Casimir bounds for a Heisenberg magnet in a field on a tree of six sites

Site i has spin sᵢ and spin vector Sᵢ (ħ = 1). Enclose the lowest eigenvalue E₀ of
  (a) H = S₁·S₂ + S₂·S₃ + 2S₂·S₄ + S₄·S₅ + S₄·S₆ − 10Σᵢ Sᵢᶻ, with all spins 5/2
  (b) H = S₁·S₂ + S₂·S₃ + S₂·S₄ + S₄·S₅ + S₄·S₆ − 3Σᵢ Sᵢᶻ, with all spins 3/2

Bounds are rounded outwards (lower ones down, upper ones up). Percentages come from the rounded numbers as printed.

(a) Giving each term its own lowest eigenvalue, E₀ ≥ −405/2. Larger blocks can do better, and the addition of angular momenta solves some of them.

Two groups of sites whose spins add up to p and q have, at total spin S, a scalar product of at least [S(S+1) − p(p+1) − q(q+1)]/2. When a block's field μ equals one of its allowed values of S, S(S+1)/2 − μS is least there. Allowing single bonds to take shares of the field, write H as the sum of the left sides in
  6(−S₁ᶻ) ≥ −15
  6(−S₃ᶻ) ≥ −15
  6(−S₅ᶻ) ≥ −15
  6(−S₆ᶻ) ≥ −15
  S₁·S₂ − 4(S₁ + S₂)ᶻ ≥ (20 − 2·(35/4))/2 − 16 = −59/4
  S₂·S₃ − 4(S₂ + S₃)ᶻ ≥ −59/4
  2[S₂·S₄ − (S₂ + S₄)ᶻ] ≥ 2[(2 − 2·(35/4))/2 − 1] = −35/2
  S₄·S₅ − 4(S₄ + S₅)ᶻ ≥ −59/4
  S₄·S₆ − 4(S₄ + S₆)ᶻ ≥ −59/4
The shared terms add up: −6 − 1·4 = −10 for S₁ᶻ, S₃ᶻ, S₅ᶻ, S₆ᶻ; −1·4 − 1·4 − 2 = −10 for S₂ᶻ; −2 − 1·4 − 1·4 = −10 for S₄ᶻ. So E₀ ≥ −273/2 = −136.5.

Allowing stars (a site with some of its neighbours), write H as the sum of the left sides in
  (7/2)(−S₁ᶻ) ≥ −35/4
  (7/2)(−S₃ᶻ) ≥ −35/4
  (7/2)(−S₅ᶻ) ≥ −35/4
  (7/2)(−S₆ᶻ) ≥ −35/4
  (1/2)[S₂·S₄ − (S₂ + S₄)ᶻ] ≥ (1/2)[(2 − 2·(35/4))/2 − 1] = −35/8
  (3/2)[S₂·S₄ − 2(S₂ + S₄)ᶻ] ≥ (3/2)[(6 − 2·(35/4))/2 − 4] = −117/8
  S₂·(S₁ + S₃) − (13/2)(S₁ + S₂ + S₃)ᶻ ≥ (195/4 − 35/4 − 30)/2 − 169/4 = −149/4
  S₄·(S₅ + S₆) − (13/2)(S₄ + S₅ + S₆)ᶻ ≥ −149/4
Here −7/2 − 1·(13/2) = −10 for S₁ᶻ, S₃ᶻ, S₅ᶻ, S₆ᶻ; 1/2 + 3/2 = 2 for S₂·S₄; −1/2 − (3/2)·2 − 1·(13/2) = −10 for S₂ᶻ, S₄ᶻ. So E₀ ≥ −257/2 = −128.5.

For an upper bound, take the state with
  S₄ and S₂ coupled to spin 2 up, with scalar product −23/4 and ⟨S₂ᶻ⟩ = ⟨S₄ᶻ⟩ = 1
  S₁ᶻ = S₃ᶻ = S₅ᶻ = S₆ᶻ = 5/2
The moments follow from a rule: if spins p and q are coupled to total spin S with Sᶻ = S, the first has the mean z component [S(S+1) + p(p+1) − q(q+1)]/(2S + 2). A bond between separate factors of the state gives ⟨Sᵢᶻ⟩⟨Sⱼᶻ⟩. This gives ⟨H⟩ = 5/2 + 5/2 + 2·(−23/4) + 5/2 + 5/2 − 10·12 = −243/2 = −121.5.

Hence −128.5 ≤ E₀ ≤ −121.5, a gap of 5.8% of the trial energy's depth below the spectrum's mean (at 0).

(b) Term by term, E₀ ≥ −183/4.

If the spins of two groups of sites add up to p ≥ q, the scalar product of their spin vectors is at least −q(p + 1). Allowing single bonds to take shares of the field, write H as the sum of the left sides in
  2(−S₁ᶻ) ≥ −3
  −S₃ᶻ ≥ −3/2
  2(−S₅ᶻ) ≥ −3
  −S₆ᶻ ≥ −3/2
  S₁·S₂ − (S₁ + S₂)ᶻ ≥ (2 − 2·(15/4))/2 − 1 = −15/4
  S₂·S₃ − 2(S₂ + S₃)ᶻ ≥ (6 − 2·(15/4))/2 − 4 = −19/4
  S₂·S₄ ≥ −(3/2)·(5/2) = −15/4
  S₄·S₅ − (S₄ + S₅)ᶻ ≥ −15/4
  S₄·S₆ − 2(S₄ + S₆)ᶻ ≥ −19/4
Here −2 − 1 = −3 for S₁ᶻ, S₅ᶻ; −1 − 1·2 = −3 for S₃ᶻ, S₆ᶻ, S₂ᶻ, S₄ᶻ. So E₀ ≥ −119/4 = −29.75.

Allowing stars, write H as the sum of the left sides in
  S₂·S₄ ≥ −15/4
  (1/2)[S₂·(S₁ + S₃) − (5/2)(S₁ + S₂ + S₃)ᶻ] ≥ (1/2)[(35/4 − 15/4 − 12)/2 − 25/4] = −39/8
  (1/2)[S₂·(S₁ + S₃) − (7/2)(S₁ + S₂ + S₃)ᶻ] ≥ (1/2)[(63/4 − 15/4 − 12)/2 − 49/4] = −49/8
  (1/2)[S₄·(S₅ + S₆) − (5/2)(S₄ + S₅ + S₆)ᶻ] ≥ −39/8
  (1/2)[S₄·(S₅ + S₆) − (7/2)(S₄ + S₅ + S₆)ᶻ] ≥ −49/8
Here 1/2 + 1/2 = 1 for S₁·S₂, S₂·S₃, S₄·S₅, S₄·S₆; −(1/2)·(5/2) − (1/2)·(7/2) = −3 for S₂ᶻ, S₁ᶻ, S₃ᶻ, S₄ᶻ, S₅ᶻ, S₆ᶻ. So E₀ ≥ −103/4 = −25.75.

For an upper bound, take coherent spins in a plane that contains the field, with sites 1 to 6 at 330°, 90°, 330°, 270°, 30°, 30° from the field. Each bond gives its coupling times sᵢsⱼ times a cosine, and each site its field term with sᵢ times a cosine. Leaving out any zeros, ⟨H⟩ = (9/4)·(−1/2) + (9/4)·(−1/2) + (9/4)·(−1) + (9/4)·(−1/2) + (9/4)·(−1/2) − (9/2)·(√3/2) − (9/2)·(√3/2) − (9/2)·(√3/2) − (9/2)·(√3/2) = −27/4 − 9√3 ≤ −22.3384.

Hence −25.75 ≤ E₀ ≤ −22.3384, a gap of 15% of the trial energy's depth below the spectrum's mean (at 0). Numerically (uncertified) E₀ ≈ −24.3167, so the upper bound has 58% of the slack.